Classical spins with off-diagonal terms on the checkerboard lattice, with J₁, Γ₁ and J₂

The infinite checkerboard lattice consists of the integer points (x, y) with x + y odd, with metric R² = x² + y². Only symmetries that also keep the grid of points with x and y both even count. Each site has a classical unit vector S in three dimensions, and each pair of class 1 has the energy J₁ S·S′ − Γ₁ n_αn_β(S_αS′_β + S_βS′_α) and each pair of class 2 has the energy J₂ S·S′. For the separation (x, y) from S to S′, n is the shortest integer vector along (x, y, 0), and α, β are the axes on which n is not zero.

class | R² | example | pairs per site
1 | 2 | (1,0) to (0,1) | 2
2 | 4 | (−1,0) to (1,0) | 1

Bound the ground-state energy per site, E₀, for (J₁, Γ₁, J₂) = (−1, −5, −1), (5, 1, −1), (−3, 5, −2) and (5, −6, −1).

Lower bounds given as decimals are rounded down. Gaps come from the printed bounds.

The Luttinger–Tisza method relaxes |S| = 1 on every site to ⟨|S|²⟩ = 1 on average. The energy is then a quadratic form in Fourier modes, so E₀ ≥ min λ(k), where λ is the lowest eigenvalue of Λ = ½ Σ M e^(ik·r), summed over the separations r from one sublattice to another, with M the matrix of a bond S·MS′. Here k·r = ux + vy, and the sublattices are those of (0,1) and (1,0). The nonzero upper entries are
Λ(1x,1x) = Λ(1y,1y) = Λ(1z,1z) = J₂ cos 2v
Λ(1x,2x) = Λ(1y,2y) = Λ(1z,2z) = 2J₁ cos u cos v
Λ(1x,2y) = Λ(1y,2x) = 2Γ₁ sin u sin v
Λ(2x,2x) = Λ(2y,2y) = Λ(2z,2z) = J₂ cos 2u

Symmetric points of the zone, with some exact eigenvalues, are:
k₁ = (0°, 0°): J₂ − 2J₁ (×3), 2J₁ + J₂ (×3)
k₂ = (90°, 0°): −J₂ (×3), J₂ (×3)
k₃ = (90°, 90°): −2Γ₁ − J₂ (×2), −J₂ (×2), 2Γ₁ − J₂ (×2)

For (−1, −5, −1), the largest singular value of M is 6 in class 1 and 1 in class 2, so term by term E₀ ≥ −2·6 − 1 = −13.
In floating point, λ = −3, −1, −9 at the symmetric points. The least found is −9, at k₃. A grid of N steps along each reciprocal period misses at most B(2π/N)²/8, where B sums bounds on Λ's second derivatives in those phases. With B = 8, the grids N = 8, 64, 8192 (refined only where needed, in interval arithmetic) each have the least λ = −9, and so prove E₀ ≥ −9.62, −9.0097, −9.0001, in 0.1 s.
Coplanar spins with periods (2,2), (2,−2), pointing along [0,−1,0] at (1,0); [−1,0,0] at (0,1); [0,1,0] at (3,0); [1,0,0] at (2,1), have energies per site, coupling by coupling, of (0, −10, 1) and E = −9. So −9.0001 ≤ E₀ ≤ −9. Relative to the size of the upper bound, the gaps were 44% (terms) and 0.0011% (Luttinger–Tisza, all from the grid and rounding).

For (5, 1, −1), the largest singular value of M is 6 in class 1 and 1 in class 2, so term by term E₀ ≥ −2·6 − 1 = −13.
Here λ = −11, −1, −1 at the symmetric points. The least found is −11, at k₁. With B = 8, the grids N = 8, 64, 8192 each have the least λ = −11, and so prove E₀ ≥ −11.62, −11.0097, −11.0001.
Collinear spins with periods (2,0), (0,2), pointing along [0,0,1] at (1,0); [0,0,−1] at (0,1), have energies (−10, 0, −1) and E = −11. So −11.0001 ≤ E₀ ≤ −11. The gaps were 18% (terms) and 0.00091% (Luttinger–Tisza, all from the grid and rounding).

For (−3, 5, −2), the largest singular value of M is 8 in class 1 and 2 in class 2, so term by term E₀ ≥ −2·8 − 2 = −18.
Here λ = −8, −2, −8 at the symmetric points. The least found is −8, at k₁ and k₃. With B = 12, the grids N = 8, 64, 8192 each have the least λ = −8, and so prove E₀ ≥ −8.93, −8.015, −8.0001, in 10 s.
Parallel spins along (−1,0,0) have energies (−6, 0, −2) and E = −8. So −8.0001 ≤ E₀ ≤ −8. The gaps were 125% (terms) and 0.0013% (Luttinger–Tisza, all from the grid and rounding).

For (5, −6, −1), the largest singular value of M is 11 in class 1 and 1 in class 2, so term by term E₀ ≥ −2·11 − 1 = −23.
Here λ = −11, −1, −11 at the symmetric points. The least found is −11, at k₁ and k₃. With B = 13, the grids N = 8, 64, 8192 each have the least λ = −11, and so prove E₀ ≥ −12.1, −11.016, −11.0001, in 10 s.
Collinear spins with periods (2,0), (0,2), pointing along [0,0,−1] at (1,0); [0,0,1] at (0,1), have energies (−10, 0, −1) and E = −11. So −11.0001 ≤ E₀ ≤ −11. The gaps were 109% (terms) and 0.00091% (Luttinger–Tisza, all from the grid and rounding).